BeB⁸⁺ at a bond length of 0.6: bounding the mean distance from the nucleus of charge 4 from both sides by a moment bootstrap

An electron moves around two fixed nuclei on the z axis: A, of charge 5, at z = −0.3, and B, of charge 4, at z = 0.3. The boron nucleus is A, not B. The electron's distances are a from A and b from B. E is the ground-state energy. In atomic units, without the constant Coulomb energy between A and B,
  H = −∇²/2 + V, with V = −5/a − 4/b.
Take it as known from a trial state that E ≤ −19.9398. The trial state's other means are not bounds, however. The task is to bound the mean distance from the nucleus of charge 4 in the exact state, without a basis set.

Use the prolate spheroidal coordinates λ = 5(a + b)/3 and μ = 5(a − b)/3, and let p = λ² − μ², so that λ ≥ 1, −1 ≤ μ ≤ 1 and V = 10μ/(3p) − 30λ/p. The lowest state is unique and has no nodes, so it is a function of λ and μ. With Δ = ∇²,
  |∇λ|² = 100(λ² − 1)/(9p), |∇μ|² = 100(1 − μ²)/(9p), ∇λ·∇μ = 0, Δλ = 200λ/(9p), Δμ = −200μ/(9p).
The quantity to bound is the mean of O = 3λ/10 − 3μ/10. In the trial state, which comes from a large variational calculation, this mean is about 0.548 (computed).

Let ψ be the lowest state, ⟨X⟩ the mean of X with weight |ψ|², and g = ∇ ln ψ. For any function f, ⟨f(H − E)⟩ = 0, which after integrating by parts reads
  ⟨f|g|²/2 + f(V − E) − Δf/4⟩ = 0.
For any vector field Y, integrating by parts gives
  ⟨Y·g + div Y/2⟩ = 0,
where div(h∇v) = ∇h·∇v + hΔv. Here Y and ∇f must stay bounded near the charges, have no jumps, and grow at most like a power, so that no boundary term is left. The bootstrap keeps a few of these identities, forgets that they come from a wave function, and allows any probability distribution of the configuration and of g that satisfies them. The bound is the most extreme mean of any allowed distribution. An identity that this distribution already satisfies can't improve it alone. One that it violates may not either, if other distributions tie with it. To prove a bound, add the identities with multipliers, so that f and Y become sums. Completing the square in g gives
  ⟨f(V − E) − Δf/4 + div Y/2 − |Y|²/(2f)⟩ ≤ 0, provided that f ≥ 0.
As f ≥ 0, this stays true with E raised to −19.9398. Call the function in these brackets U. Then if O + U ≥ C everywhere, ⟨O⟩ ≥ C, and if O − U ≤ C everywhere, ⟨O⟩ ≤ C. “Proved” means that this was verified rigorously for all configurations by Bernstein subdivision. Proved bounds are rounded outwards. Limits are for ε → 0⁺, and a vanishing probability can still add to a mean that is large there. The distributions are rounded, so they meet even the kept identities only to within about 3% of their terms.

Each round scans a list of 26 simple identities for single additions, taking each f with its matching Y. It also looks for groups, by adding all the identities up to some degree and, if they gain, dropping the least useful in turn. It sets aside additions that gain too little, are numerically doubtful, or would bring more than 6 new identities or 14 in all. Of the rest it keeps the one with the largest estimate of ln(old gap/new gap)/(n + 1), even if another has a better bound. Here n is the number of identities added, and the gap is to the trial state's mean of O. Any other additions shown are picked afterwards, and only if their bounds are worse and don't nearly tie. The tests on the distributions also come afterwards, and play no part in the choice.

First the lower bound. Start with (1) and (2):
  (1) f = 1: ⟨|g|²⟩/2 + 10⟨μ/p⟩/3 − 30⟨λ/p⟩ − E = 0.
  (2) Y = ∇λ: ⟨∇λ·g⟩ + 100⟨λ/p⟩/9 = 0.
With f = 0.0005 and Y = 0.002∇λ, ⟨O⟩ ≥ 0.03 is proved.
The allowed distribution with the smallest ⟨O⟩ is about this one (computed), which no wave function has:
  probability 1 at λ = 1.13, μ = 1 (on the axis, 0.039 from B), with g = −4∇λ

Round 1. Some of the candidate identities, tested on this distribution with E = −19.9398:
  (3) Y = μ∇μ: ⟨μ∇μ·g⟩ + 50⟨1/p⟩/9 − 50⟨μ²/p⟩/3 = 0.
    Here the left side is 0 + 20.1 − 60.2 ≈ −40.1.
  (4) f = μ: ⟨μ|g|²⟩/2 + 50⟨μ/p⟩/9 − 30⟨λμ/p⟩ + 10⟨μ²/p⟩/3 − E⟨μ⟩ = 0.
    Here the left side is 89 + 20 − 122 + 12 + 20 ≈ 19.
  (5) Y = ∇μ: ⟨∇μ·g⟩ − 100⟨μ/p⟩/9 = 0.
    Here the left side is 0 − 40.1 ≈ −40.1.
Adding identities to those kept so far would give (computed):
  (3) and (4): ⟨O⟩ ≥ 0.37
  (5): ⟨O⟩ ≥ 0.07
Keep (3) and (4). Leaving one of them out would give, for example (computed):
  (3) alone: ⟨O⟩ ≥ 0.29
  (4) alone: ⟨O⟩ ≥ 0.05
With f = 0.093 + 0.01μ and Y = 0.167∇λ − 0.11μ∇μ, ⟨O⟩ ≥ 0.366 is proved.

Round 2. Some of the candidate identities:
  (6) Y = μ∇λ: ⟨μ∇λ·g⟩ + 100⟨λμ/p⟩/9 = 0.
  (7) Y = μ³∇μ: ⟨μ³∇μ·g⟩ + 50⟨μ²/p⟩/3 − 250⟨μ⁴/p⟩/9 = 0.
Adding identities to those kept so far would give (computed):
  (6): ⟨O⟩ ≥ 0.380
  (5): no gain (meaning under about 1% of what is left to gain)
  (7): ⟨O⟩ ≥ 0.413
Keep (7). With f = 0.098 + 0.01μ and Y = 0.173∇λ + (0.023μ³ − 0.13μ)∇μ, ⟨O⟩ ≥ 0.409 is proved.
The allowed distribution with the smallest ⟨O⟩ is about this one (computed), which no wave function has:
  probability 0.57 at λ = 1.26, μ = 0.49 (0.23 from B), with g = −1.68∇λ + 0.593∇μ
  probability 0.25 at λ = 1.31, μ = −0.68 (0.19 from A), with g = −1.9∇λ − 0.89∇μ
  probability 0.18 at λ = 1.43, μ = −1 (on the axis, 0.13 from A), with g = −1.97∇λ − 1.22∇μ

Round 3. Some of the candidate identities, tested on this distribution with E = −19.9398:
  (8) Y = λ∇μ: ⟨λ∇μ·g⟩ − 100⟨λμ/p⟩/9 = 0.
    Here the left side is 1.28 + 1.81 ≈ 3.09.
  (9) f = λ: ⟨λ|g|²⟩/2 − 50⟨λ/p⟩/9 − 30⟨λ²/p⟩ + 10⟨λμ/p⟩/3 − E⟨λ⟩ = 0.
    Here the left side is 15.6 − 5.8 − 41.0 − 0.5 + 26.0 ≈ −5.7.
  (10) Y = λ∇λ: ⟨λ∇λ·g⟩ + 50⟨λ²/p⟩/3 − 50⟨1/p⟩/9 = 0.
    Here the left side is −15.4 + 22.8 − 4.4 ≈ 3.0.
  (11) f = λ²: ⟨λ²|g|²⟩/2 + 50⟨1/p⟩/9 − 50⟨λ²/p⟩/3 − 30⟨λ³/p⟩ + 10⟨λ²μ/p⟩/3 − E⟨λ²⟩ = 0.
    Here the left side is 20.8 + 4.4 − 22.8 − 53.9 − 0.9 + 33.9 ≈ −18.5.
Adding identities to those kept so far would give (computed):
  (8): ⟨O⟩ ≥ 0.419
  (9) and (10): ⟨O⟩ ≥ 0.439
  (9) and (11): ⟨O⟩ ≥ 0.470
Keep (9) and (11). Leaving one of them out would give, for example (computed):
  (11) alone: no gain
  (9) alone: no gain
With f = 0.1183 − 0.017λ + 0.0106μ + 0.002λ² and Y = 0.171∇λ + (0.024μ³ − 0.13μ)∇μ, ⟨O⟩ ≥ 0.466 is proved.
The allowed distribution with the smallest ⟨O⟩ is about this one (computed), which no wave function has:
  probability 0.532 at λ = 1.31, μ = 0.47 (0.25 from B), with g = −1.64∇λ + 0.561∇μ
  probability 0.25 at λ = 1.14, μ = −0.65 (0.15 from A), with g = −1.81∇λ − 0.823∇μ
  probability 0.2 at λ = 2.14, μ = −1 (on the axis, 0.34 from A), with g = −2.12∇λ − 1.32∇μ
  probability 0.018 at λ = 1.07, μ = −1 (on the axis, 0.021 from A), with g = −1.86∇λ − 1.15∇μ

Round 4. Some of the candidate identities, tested on this distribution with E = −19.9398:
  (5) as above.
    Here the left side is 0.22 + 2.20 ≈ 2.42.
  (6) as above.
    Here the left side is 4.02 − 2.72 ≈ 1.30.
  (12) f = μ²: ⟨μ²|g|²⟩/2 − 50⟨1/p⟩/9 + 50⟨μ²/p⟩/3 − 30⟨λμ²/p⟩ + 10⟨μ³/p⟩/3 − E⟨μ²⟩ = 0.
    Here the left side is 7.2 − 4.6 + 6.3 − 14.8 − 0.7 + 8.8 ≈ 2.2.
  (13) Y = μ²∇λ: ⟨μ²∇λ·g⟩ + 100⟨λμ²/p⟩/9 = 0.
    Here the left side is −6.83 + 5.47 ≈ −1.36.
  (14) Y = μ²∇μ: ⟨μ²∇μ·g⟩ + 100⟨μ/p⟩/9 − 200⟨μ³/p⟩/9 = 0.
    Here the left side is −0.25 − 2.20 + 4.92 ≈ 2.47.
  (15) Y = λμ∇λ: ⟨λμ∇λ·g⟩ + 50⟨λ²μ/p⟩/3 − 50⟨μ/p⟩/9 = 0.
    Here the left side is 8.89 − 5.86 + 1.10 ≈ 4.13.
Adding identities to those kept so far would give (computed):
  (5), (6), (12), (13), (14) and (15): ⟨O⟩ ≥ 0.517
  (5): ⟨O⟩ ≥ 0.479
  (6): ⟨O⟩ ≥ 0.475
Keep (5), (6), (12), (13), (14) and (15). Leaving one of them out would give, for example (computed):
  (5), (6), (12), (13) and (15) alone: ⟨O⟩ ≥ 0.499
  (5), (6), (12), (13) and (14) alone: ⟨O⟩ ≥ 0.501
With f = 0.14505 − 0.0244λ + 0.1024μ + 0.003λ² + 0.059μ² and Y = (0.1988 + 0.14μ + 0.012λμ + 0.1μ²)∇λ + (0.06 − 0.058μ − 0.09μ² − 0.049μ³)∇μ, ⟨O⟩ ≥ 0.515 is proved.

Now the upper bound. Start with (1) and (2).
No bound is found with these alone, so the search first adds (9).
With f = 0.0151λ − 0.013 and Y = 0.02∇λ, ⟨O⟩ ≤ 1.09 is proved.

Round 1. Adding identities to those kept so far would give (computed):
  (3), (4), (6), (8) and (10): ⟨O⟩ ≤ 0.58
  (12) and (13): ⟨O⟩ ≤ 0.98
  (8): ⟨O⟩ ≤ 0.91
  (10): ⟨O⟩ ≤ 1.06
Keep (3), (4), (6), (8) and (10). Leaving one of them out would give, for example (computed):
  (3), (4), (6) and (8) alone: ⟨O⟩ ≤ 0.64
  (3), (4), (6) and (10) alone: ⟨O⟩ ≤ 0.72
With f = 0.01945 + 0.03λ − 0.0472μ and Y = (0.056 + 0.04λ − 0.067μ)∇λ + (0.043λ − 0.078μ)∇μ, ⟨O⟩ ≤ 0.585 is proved.
The allowed distribution with the largest ⟨O⟩ is about this one (computed), which no wave function has:
  probability 0.484 at λ = 1.35, μ = −0.73 (0.19 from A), with g = −1.68∇λ − 1.22∇μ
  probability 0.31 at λ = 1.34, μ = −0.75 (0.18 from A), with g = −1.68∇λ − 1.22∇μ
  probability 0.09 at λ = 1.18, μ = 0.82 (0.11 from B), with g = −2.99∇λ + 0.82∇μ
  probability 0.059 at λ = 1.25, μ = 0.82 (0.13 from B), with g = −2.8∇λ + 0.56∇μ
  probability 0.033 at λ = 8, μ = 1 (on the axis, 2.1 from B), with g = −1.46∇λ − 1.25∇μ
  probability 0.024 at λ = 1, μ = 0.8 (between A and B, 0.060 from B), with g = −3.63∇λ + 1.66∇μ

Round 2. Some of the candidate identities, tested on this distribution with E = −19.9398:
  (16) Y = λμ∇μ: ⟨λμ∇μ·g⟩ + 50⟨λ/p⟩/9 − 50⟨λμ²/p⟩/3 = 0.
    Here the left side is 4.7 + 6.4 − 11.0 ≈ 0.1.
  (5) as above.
    Here the left side is −2.92 + 2.80 ≈ −0.12.
  (17) f = λμ: ⟨λμ|g|²⟩/2 + 10⟨λμ²/p⟩/3 − 30⟨λ²μ/p⟩ − E⟨λμ⟩ = 0.
    Here the left side is −2.6 + 2.2 + 15.7 − 7.1 ≈ 8.2.
  (15) as above.
    Here the left side is 2.38 − 8.72 + 1.40 ≈ −4.94.
  (11) as above.
    Here the left side is 50.3 + 4.9 − 25.2 − 65.9 − 1.7 + 75.6 ≈ 38.0.
  (12) as above.
    Here the left side is 9.1 − 4.9 + 8.6 − 19.8 − 0.4 + 11.6 ≈ 4.2.
  (13) as above.
    Here the left side is −7.58 + 7.35 ≈ −0.23.
Adding identities to those kept so far would give (computed):
  (16): no gain
  (5): no gain
  (5), (11), (15), (16) and (17): ⟨O⟩ ≤ 0.566
  (15) and (17): ⟨O⟩ ≤ 0.577
  (12) and (13): ⟨O⟩ ≤ 0.577
Keep (5), (11), (15), (16) and (17). Leaving one of them out would give, for example (computed):
  (5), (15), (16) and (17) alone: ⟨O⟩ ≤ 0.570
  (5), (11), (15) and (17) alone: ⟨O⟩ ≤ 0.571
With f = 0.01915 + 0.0294λ − 0.0333μ + 0.0004λ² − 0.015λμ and Y = (0.0524 + 0.043λ − 0.0426μ − 0.03λμ)∇λ + (0.03 + 0.0163λ − 0.046μ − 0.03λμ)∇μ, ⟨O⟩ ≤ 0.567 is proved.
One more round was tried, but did not end in a better proved bound.

Together, 0.515 ≤ ⟨O⟩ ≤ 0.567.